A ring of 15 squares around 1/6 of a flux quantum

· A B C D
E F ○ ○ G
H I J K L
M N O · ·

A flux f = 1/6 threads the hole ○, and the lettered unit squares are field-free, with Neumann walls. Bound the lowest eigenvalue λ₁ of the continuum magnetic Laplacian.

Bounds, including those on the difference between two levels, are rounded outwards (lower ones down, upper ones up). Gaps and that difference come from the printed bounds.

For an upper bound, let ψ have constant modulus, and let its phase change only across the strips from the hole to the outside: B, C, G and K of length 1; EF and JO of length 2. They add like resistors, to Σ1/length = 5, so λ₁ ≤ (π/3)²/(15×5) ≤ 0.0147.

From below, split ψ into its means on the squares and a remainder, which costs at least π². That gives 1/λ₁ ≤ 1/a + 1/π², where a is the lowest level of the squares' graph Laplacian, with the phase π/3 on IJ and NO. Less 0.00764, that matrix has these Gaussian pivots:

square | neighbours | diagonal | pivot
A | B F | 1.99236 | 1.992
B | A C | 1.99236 | 1.490
C | B D | 1.99236 | 1.321
D | C G | 1.99236 | 1.236
E | F H | 1.99236 | 1.992
F | A E I | 2.99236 | 1.681
G | D L | 1.99236 | 1.158
H | E I M | 2.99236 | 2.337
I | F H J N | 3.99236 | 2.656
J | I K O | 2.99236 | 2.616
K | J L | 1.99236 | 1.610
L | G K | 1.99236 | 0.486
M | H N | 1.99236 | 1.409
N | I M O | 2.99236 | 1.365
O | J N | 1.99236 | 0.00011

All 15 are positive, so a > 0.00764 and λ₁ ≥ 0.00763. On Crouzeix–Raviart triangles of diameter h:

h | edges | Liu's bound | linear Ritz | gap/Ritz | time
1 | 102 | 0.0084 | 0.0107 | 21% | 10 ms
1/2 | 384 | 0.00903 | 0.00992 | 9.0% | 20 ms
1/4 | 1488 | 0.00927 | 0.00963 | 3.7% | 50 ms
1/8 | 5856 | 0.00937 | 0.00952 | 1.6% | 0.2 s

Given Liu's bound on a higher level, Lehmann–Goerisch with quartic elements encloses two.

f | graph bound | given | λ₁ | λ₂ | strips' bound
1/16 | 0.00107 | λ₃ ≥ 0.498 | 0.001343 to 0.001344 | 0.2696 to 0.2697 | π²/4800 ≤ 0.00206
1/8 | 0.00431 | λ₃ ≥ 0.519 | 0.005343 to 0.005345 | 0.2528 to 0.2529 | π²/1200 ≤ 0.00823
1/6 | 0.00763 | λ₃ ≥ 0.538 | 0.009440 to 0.009441 | 0.2381 to 0.2383 | π²/675 ≤ 0.0147
1/4 | 0.0167 | λ₃ ≥ 0.582 | 0.02079 to 0.02081 | 0.2054 to 0.2055 | π²/300 ≤ 0.0329
3/8 | 0.0349 | λ₃ ≥ 0.65 | 0.04341 to 0.04342 | 0.1587 to 0.1588 | 3π²/400 ≤ 0.0741
7/16 | 0.0435 | λ₃ ≥ 0.676 | 0.05397 to 0.05398 | 0.1417 to 0.1418 | 49π²/4800 ≤ 0.101
1/2 | 0.0472 | λ₃ ≥ 0.686 | 0.05866 to 0.05868 | 0.1349 to 0.1350 | π²/75 ≤ 0.132

At f = 1/2 they avoid crossing by 0.0762 to 0.0764, and the lower quartic state has these probabilities, in percent and uncertified:

   ·  6.1  3.1  0.7 <0.1
10.1  8.6    ○    ○  0.8
11.1 10.3  8.6  5.3  2.6
11.7 11.0 10.0    ·    ·